Magnetization steps of spins 1 on a wheel of 14 with spokes to alternate sites

All 15 sites have spin s = 1. H = Σ J Sᵢ·Sⱼ over 21 bonds:
J = 1 on the path 1–2–…–14, 1–14, 1–15, 3–15, 5–15, 7–15, 9–15, 11–15, 13–15
Bound the lowest energy E(S) of each total spin. With M the total Sᶻ, which M are provably the ground state's in H − hM?

Bounds on E(S) are rounded outwards (lower ones down, upper ones up), and the largest ε is rounded up. Gaps, steps and percentages come from the printed numbers.

The polarized state has E(15) = 21×1 = 21. A magnon Σ uᵢS⁻ᵢ lowers this by ε if εuᵢ = Σⱼ J sⱼ(uᵢ − uⱼ). Here Σⱼ J sⱼ is 3 on {1,3,5,7,9,11,13}, 2 on {2,4,6,8,10,12,14} and 7 on {15}, which leads to ε(ε² − 12ε + 30)(ε⁶ − 15ε⁵ + 88ε⁴ − 255ε³ + 379ε² − 270ε + 71)² = 0. The largest ε is the top root of ε² − 12ε + 30, just under 8.4495. With each spin split into 2s spins 1/2, magnons are bosons whose hard cores and SᶻSᶻ repulsion (J > 0) only raise the energy, so E(15 − k) ≥ 21 − 8.4495k, and ε is the saturation field.

For S = 13, split H − 7M into solvable pieces and their symmetry images, whose minima add up to a lower bound. S(A) sums the spins on the sites A, and a ⊗ b → c gives the sizes of two spins and of their sum. M′ is a piece's own M:
  S₁·S(2,14) − 3M′ is least at 1 ⊗ 2 → 2: −1 − 3×2 = −7 [7 images]
  0.25 S₁₅·S(1,3,5,7) − M′ is least at 1 ⊗ 4 → 3: 0.25×(−5) − 1×3 = −4.25 [7 images]
Bonds in several pieces get their full J: 4×0.25 = 1 on 1–15 (and bonds equivalent by symmetry). The pieces' fields total 3 + 4×1 = 7 on 1, 3, 5, 7, 9, 11, 13; 2×3 = 6 on 2, 4, 6, 8, 10, 12, 14; 7×1 = 7 on 15. The field missing on single spins costs at most 7×1×1 = 7. The sum is −7×7 − 7×4.25 − 7 = −85.75, so at M = S, E(S) ≥ −85.75 + 7S.

A moment bound minimizes ⟨H⟩ requiring only ⟨O†O⟩ ≥ 0 for spin polynomials O of a given degree (at degree 3, scalars and vectors on connected sites), and that S² acts as S(S+1) in the moments used. From degree 2 it also uses two facts about a sector's lowest state: ⟨[H, Sᵢ·Sⱼ×Sₖ]⟩ = 0, and ⟨[O, [H, O]]⟩ ≥ 0 for O = Σ c Sᵢ·Sⱼ. At S = 13 the sizes are 12 (<0.1 s), 456 (0.7 s) and 1412 (4 s) moments. Certified bounds on E(S), with the pieces retuned for each S:
S | multiplets | magnons ≥ | pieces ≥ | degree 1 ≥ | degree 2 ≥ | degree 3 ≥ | trial ≤
14 | 14 | 12.550 | 12.444 | −8.487 | 12.517 | 12.550 | 12.551
13 | 105 | 4.101 | 5.250 | −13.093 | 5.305 | 5.364 | 5.367
12 | 545 | −4.349 | −0.667 | −17.334 | 0.617 | 0.918 | 0.967
11 | 2170 | −12.798 | −5.648 | −21.225 | −3.626 | −3.232 | −3.122
10 | 6993 | −21.248 | −10.400 | −24.773 | −7.487 | −7.051 | −6.906
9 | 18,837 | −29.697 | −14.455 | −27.986 | −10.987 | −10.537 | −10.375
8 | 43,290 | −38.147 | −18.000 | −30.867 | −14.137 | −13.694 | −13.523
7 | 85,995 | −46.596 | −21.500 | −33.422 | −16.941 | −16.522 | −16.348
6 | 148,785 | −55.046 | −24.000 | −35.652 | −19.402 | −19.020 | −18.849
5 | 224,796 | −63.495 | −26.334 | −37.560 | −21.520 | −21.184 | −21.022
4 | 295,659 | −71.945 | −28.000 | −39.148 | −23.291 | −23.008 | −22.859
3 | 334,425 | −80.394 | −28.000 | −40.416 | −24.710 | −24.481 | −24.352
2 | 315,420 | −88.844 | −28.000 | −41.367 | −25.768 | −25.589 | −25.490
1 | 227,475 | −97.293 | −28.000 | −42.001 | −26.426 | −26.297 | −26.261
0 | 83,097 | −105.743 | −28.000 | −39.494 | −25.497 | −25.234 | −25.012

Relative to the spectrum's width, about 21 + 26.261 = 47.261, the worst gaps to the trial energies are 171% for magnons (at S = 0), 11% for pieces (at S = 5), 45% for degree 1 (at S = 14), 1.3% for degree 2 (at S = 8) and 0.47% for degree 3 (at S = 0).

M = S is lowest wherever its trial energy − hS is below the lower bound − hS′ of every other spin S′. That proves these steps below saturation:
  M = 1 between h = 0 and −25.589 + 26.261 = 0.672
  M = 2 between h = −25.49 + 26.297 = 0.807 and −24.481 + 25.49 = 1.009
  M = 3 between h = −24.352 + 25.589 = 1.237 and −23.008 + 24.352 = 1.344
  M = 4 between h = −22.859 + 24.481 = 1.622 and −21.184 + 22.859 = 1.675
  M = 5 between h = −21.022 + 23.008 = 1.986 and −19.02 + 21.022 = 2.002
  M = 9 between h = −10.375 + 13.694 = 3.319 and −7.051 + 10.375 = 3.324
  M = 10 between h = −6.906 + 10.537 = 3.631 and −3.232 + 6.906 = 3.674
  M = 11 between h = −3.122 + 7.051 = 3.929 and 0.918 + 3.122 = 4.04
  M = 12 between h = 0.967 + 3.232 = 4.199 and 5.364 − 0.967 = 4.397
  M = 13 between h = 5.367 − 0.918 = 4.449 and 12.55 − 5.367 = 7.183
  M = 14 between h = 12.551 − 5.364 = 7.187 and 21 − 12.551 = 8.449
The widest of these, at 13/15 of the full M, spans 32% of the saturation field. With the upper and lower bounds swapped, the same test shows that S = 0 is never lowest at any h ≥ 0. The table leaves M = 6, 7 and 8 undecided. The graph is bipartite, so Lieb–Mattis gives S = 1 at h = 0 without any numerics.